Shooting with a truncated series for a quadratic-plus-quartic potential on the line

(a) A particle on the line has H = −d²/dx² + V with V = 9x⁴ − x²/4 (ħ²/2m = 1). E₀ is its lowest energy. Enclose E₀ with a few terms of a Taylor series.
(b) As in (a), with V = 9x⁴ − x²/2.
(c) As in (a), with V = 9x⁴ − x².

Bounds are rounded outwards (lower ones down, upper ones up). Gaps and percentages come from the rounded numbers as printed.

(a) The ground state has no node, so work among even states. By symmetry all formulas are written for x > 0.

Solve (H − E)Pφ = 0 by a series P = Σcₙxⁿ with c₀ = 1, and cut it off, leaving (H − E)Pφ = Rφ. If P > 0 and R ≥ 0, Barta's inequality gives E₀ ≥ E. If R ≤ 0 up to a first zero of P, then Pφ cut off there is a trial state, and E₀ ≤ E.

With E = 2 and φ = e^(−3x²/4), n(n − 1)cₙ = (3n − 13/2)cₙ₋₂ − (5/2)cₙ₋₄ + 9cₙ₋₆. So c₂ = (−1/2)/2 = −1/4, c₄ = (−11/8 − 5/2)/12 = −31/96 and c₆ = (−713/192 + 5/8 + 9)/30 = 227/1152. Stopping there,
  P = 227x⁶/1152 − 31x⁴/96 − x²/4 + 1 = (x² − 5/3)²(227x²/1152 + 577/1728) + 1091x²/3456 + 1127/15552 > 0
  R = 227x¹⁰/128 − 7831x⁸/2304 + 4621x⁶/2304 = (227/128)x⁶(x² − 1)² + 341x⁸/2304 + 535x⁶/2304 ≥ 0
so E₀ ≥ 2.

With E = 23/10 and φ = e^(−3x²/2), n(n − 1)cₙ = (6n − 113/10)cₙ₋₂ − (37/4)cₙ₋₄ + 9cₙ₋₆. So c₂ = (7/10)/2 = 7/20 and c₄ = (889/200 − 37/4)/12 = −961/2400. Stopping there,
  P(2) = 1 + 7/5 − 961/150 < 0
  −R = 2883x⁸/800 − 65797x⁶/9600 + 99067x⁴/24000 = (2883/800)x⁴(x² − 1)² + 679x⁶/1920 + 12577x⁴/24000 ≥ 0 up to x = 2
so E₀ ≤ 23/10 = 2.3.

So 2.00 ≤ E₀ ≤ 2.30, a gap of 14% of the zero-point energy (2.16). Numerically (uncertified) E₀ ≈ 2.162. On the same scale the lower bound misses it by 7.5%, and the upper by 6.4%.

(b) With E = 2 and φ = e^(−x²), n(n − 1)cₙ = (4n − 8)cₙ₋₂ − (9/2)cₙ₋₄ + 9cₙ₋₆. So c₂ = 0/2 = 0, c₄ = (−9/2)/12 = −3/8 and c₆ = (−6 + 9)/30 = 1/10. Stopping there,
  P = x⁶/10 − 3x⁴/8 + 1 = (x² − 5/2)²(x²/10 + 1/8) + 7/32 > 0
  R = 9x¹⁰/10 − 153x⁸/40 + 327x⁶/80 = (9/10)x⁶(x² − 17/8)² + 3x⁶/128 ≥ 0
so E₀ ≥ 2.

With E = 9/4 and φ = e^(−3x²/2), n(n − 1)cₙ = (6n − 45/4)cₙ₋₂ − (19/2)cₙ₋₄ + 9cₙ₋₆. So c₂ = (3/4)/2 = 3/8 and c₄ = (153/32 − 19/2)/12 = −151/384. Stopping there,
  P(2) = 1 + 3/2 − 151/24 < 0
  −R = 453x⁸/128 − 5461x⁶/768 + 2199x⁴/512 = (453/128)x⁴(x² − 1)² + x⁴(387/512 − 25x²/768) ≥ 0 up to x = 2
so E₀ ≤ 9/4 = 2.25.

So 2.000 ≤ E₀ ≤ 2.250, a gap of 12% of the zero-point energy (2.12). Numerically (uncertified) E₀ ≈ 2.1176. On the same scale the lower bound misses it by 5.5%, and the upper by 6.2%.

(c) With E = 5/3 and φ = e^(−x²), n(n − 1)cₙ = (4n − 23/3)cₙ₋₂ − 5cₙ₋₄ + 9cₙ₋₆. So c₂ = (1/3)/2 = 1/6, c₄ = (25/18 − 5)/12 = −65/216 and c₆ = (−3185/648 − 5/6 + 9)/30 = 2107/19440. Stopping there,
  P = 2107x⁶/19440 − 65x⁴/216 + x²/6 + 1 = (x² − 5/2)²(2107x²/19440 + 4/25) + 7873x⁴/97200 + 22493x²/77760 > 0
  R = 2107x¹⁰/2160 − 12637x⁸/3888 + 329041x⁶/58320 = (2107/2160)x⁶(x² − 2)² + 12667x⁸/19440 + 20297x⁶/11664 ≥ 0
so E₀ ≥ 5/3 > 1.66.

With E = 11/5 and φ = e^(−5x²/4), n(n − 1)cₙ = (5n − 97/10)cₙ₋₂ − (29/4)cₙ₋₄ + 9cₙ₋₆. So c₂ = (3/10)/2 = 3/20 and c₄ = (309/200 − 29/4)/12 = −1141/2400. Stopping there,
  P(2) = 1 + 3/5 − 1141/150 < 0
  −R = 3423x⁸/800 − 46049x⁶/9600 + 41723x⁴/24000 = (3423/800)x⁴(x² − 3/5)² + 16211x⁶/48000 + 23773x⁴/120000 ≥ 0 up to x = 2
so E₀ ≤ 11/5 = 2.2.

So 1.66 ≤ E₀ ≤ 2.20, a gap of 26% of the zero-point energy (2.06). Numerically (uncertified) E₀ ≈ 2.028. On the same scale the lower bound misses it by 18%, and the upper by 8.3%.